Lehmann's bounds on three ¹A₁ levels of He₂H³⁺ (isosceles triangle with apex angle 120°, R = 2.5 bohr)

Two electrons move in the continuum around fixed nuclei: He(1) and He(2) are each a distance R from H, at an angle of 120°, where R = 2.5. In atomic units Ĥ = h₁ + h₂ + 1/r₁₂, with h = −∇²/2 − 2/r_He(1) − 1/r_H − 2/r_He(2). Energies omit the nuclear repulsion, 2·2/2.5 + 4/4.33 ≈ 2.524. The point group is C2v, with He(1) at (0, 2.17, −0.25), H at (0, 0, 1.00) and He(2) at (0, −2.17, −0.25). In the sector ¹A₁ (totally symmetric), the levels are E₀ ≤ E₁ ≤ …, with each multiplet counted once. Enclose the lowest few together.

Energy bounds are rounded outwards (lower ones and ρ down, upper ones up), and certified gaps are rounded up. Heights above E₀ and their percentages come from the printed bounds.

The states of h below −0.77 are counted by the eigenvalues above 1 of its Birman–Schwinger kernel. Expanding that in 1518 Sturmians, with a bound on the rest, shows that eigenvalue number 18 is at most 0.973, so there are only 17: 8×a₁ + 4×b₂ + 4×b₁ + a₂. Gaussian orbitals |i⟩ approximate those, and 3×b₂ + a₂ + 4×a₁ + 2×b₁ more allow for correlation. Bounds on their residuals prove h ≥ Σ eᵢ|i⟩⟨i| − 0.77(1 − P), where P projects on all 27. These are the main ones used below, with their radius about the centre of charge, their mean inverse distance from each kind of centre (which shows where they sit) and their e:

orbital | √⟨r²⟩ | ⟨1/r_He(1)⟩ | ⟨1/r_H⟩ | e
1a₁ | 2.25 | 1.09 | 0.43 | −2.8851
1b₂ | 2.29 | 1.12 | 0.41 | −2.8658
2a₁ | 1.65 | 0.48 | 1.13 | −1.9983
3a₁ | 2.35 | 0.42 | 0.47 | −1.4434
2b₂ | 2.7 | 0.45 | 0.50 | −1.2787
4a₁ | 3.6 | 0.36 | 0.35 | −1.1662

Without repulsion a configuration has its bare energy, the sum of its e. A state with an electron outside P is only known to lie above −2.8851 − 0.77 = −3.6551, a ceiling on every bound from these orbitals. Bazley's projection restores part of the repulsion: by Cauchy–Schwarz, 1/r₁₂ is at least the operator that is (Q r₁₂ Q)⁻¹ on a set Q of configurations and 0 elsewhere, so that replacement lowers every level.

Alone in Q, a configuration is lifted by 1/⟨r₁₂⟩, which is less than its true ⟨1/r₁₂⟩, while the others stay at their bare energies. The lowest few are:

sector | configuration | bare | ⟨r₁₂⟩ | bare + 1/⟨r₁₂⟩ | ⟨1/r₁₂⟩
¹A₁ | (1a₁)² | −2.8851 − 2.8851 = −5.7702 | 2.688 | −5.40 | 0.722
¹A₁ | (1b₂)² | −2.8658 − 2.8658 = −5.7316 | 2.711 | −5.36 | 0.747
¹A₁ | 1a₁ 2a₁ | −2.8851 − 1.9983 = −4.8834 | 2.605 | −4.50 | 0.505
¹A₁ | 1a₁ 3a₁ | −2.8851 − 1.4434 = −4.3285 | 2.939 | −3.99 | 0.440
¹A₁ | 1b₂ 2b₂ | −2.8658 − 1.2787 = −4.1445 | 3.189 | −3.83 | 0.458
¹A₁ | 1a₁ 4a₁ | −2.8851 − 1.1662 = −4.0513 | 3.869 | −3.79 | 0.353
¹A₁ | (2a₁)² | −1.9983 − 1.9983 = −3.9966 | 1.894 | −3.47 | 0.727

That projection supplies a ρ ≤ Eₙ. Take the lowest n Ritz functions ψ of K correlated Gaussians, with upper bounds λ and residuals r = (Ĥ − λ)ψ. If their matrix of (Ĥ − x)(Ĥ − ρ) has k negative eigenvalues, then at least k levels lie between x and ρ, so Eₙ₋ₖ > x. That is Lehmann's bound. Even with half its kinetic energy, h is certified to stay above −6. So with T the electrons' kinetic energy and any s > 0, Ĥ + c ≥ (T + s)/2 for c = 12 + s/2. Dividing the product by Ĥ + c gives a weighted bound, in which (ρ + c)μ takes the place of ‖r‖² when x is near λ, for a certified μ ≥ 2⟨r|(T + s)⁻¹|r⟩. For comparison, "one by one" estimates the gap from applying that to single functions from the top down, each taking as its ρ the better of the result for the level above and Bazley's bound on it.

¹A₁ has 12·13/2 (a₁⊗a₁) + 7·8/2 (b₂⊗b₂) + 6·7/2 (b₁⊗b₁) + 2·3/2 (a₂⊗a₂) = 130 configurations. With Q made from the lowest orbitals:

orbitals | size of Q | E₀ ≥ | E₁ ≥ | E₂ ≥ | E₃ ≥
1 | 1 | −5.7316 | −5.3983 | −4.8834 | −4.3285
2 | 2 | −5.5174 | −4.8834 | −4.8614 | −4.3285
3 | 4 | −5.5156 | −4.8603 | −4.4541 | −4.3285
4 | 7 | −5.5149 | −4.8585 | −4.4533 | −4.1445
6 | 10 | −5.5147 | −4.8560 | −4.4449 | −4.0513
9 | 18 | −5.5131 | −4.8474 | −4.4404 | −3.9867
13 | 35 | −5.5129 | −4.8371 | −4.4315 | −3.9841
17 | 57 | −5.5128 | −4.8350 | −4.4302 | −3.9798
22 | 89 | −5.5115 | −4.8179 | −4.4222 | −3.9779
27 | 130 | −5.5113 | −4.7851 | −4.4098 | −3.9743

Take n = 3, ρ = −3.975, s = 5 and c = 14.5. In brackets is each Ritz value's gap to its weighted lower bound, with both rounded outwards:

K | λ₀ | λ₁ | λ₂ | seconds
12 | −5.5015 (0.4665) | −4.686 (0.925) | −4.324 (1.113) | 0.7
24 | −5.5055 (0.0549) | −4.717 (0.149) | −4.362 (0.395) | 1.4
48 | −5.5089 (0.0081) | −4.722 (0.029) | −4.370 (0.071) | 3.8
96 | −5.50940 (0.00092) | −4.7232 (0.0035) | −4.3720 (0.0085) | 13
192 | −5.509455 (0.000081) | −4.72335 (0.00039) | −4.37220 (0.00099) | 45
384 | −5.509459 (0.000021) | −4.723366 (0.000056) | −4.37221 (0.00018) | 190

At K = 384, the certified gaps compare with the estimates from the matrix's diagonal alone:

level | ‖r‖²/(ρ − λ) | unweighted gap | μ(ρ + c)/(ρ − λ) | weighted gap | one by one
E₀ | 0.163/1.534459 ≈ 0.11 | 0.11 | 2.85×10⁻⁶·10.525/1.534459 ≈ 2.0×10⁻⁵ | 0.000021 | 3.5×10⁻⁵
E₁ | 0.0770/0.748366 ≈ 0.10 | 0.11 | 3.92×10⁻⁶·10.525/0.748366 ≈ 5.5×10⁻⁵ | 0.000056 | 0.00011
E₂ | 0.0920/0.39721 ≈ 0.23 | 0.24 | 6.24×10⁻⁶·10.525/0.39721 ≈ 0.00017 | 0.00018 | 0.00017

level | leading configurations (uncertified) | best enclosure | height above E₀
E₀ | (1a₁)² 52%, (1b₂)² 47% | [−5.509480, −5.509459] | —
E₁ | (1b₂)² 39%, (1a₁)² 37% | [−4.723422, −4.723366] | [0.786037, 0.786114] (±0.0049%)
E₂ | 1a₁ 2a₁ 73%, (1b₂)² 10% | [−4.37239, −4.37221] | [1.137069, 1.137270] (±0.0088%)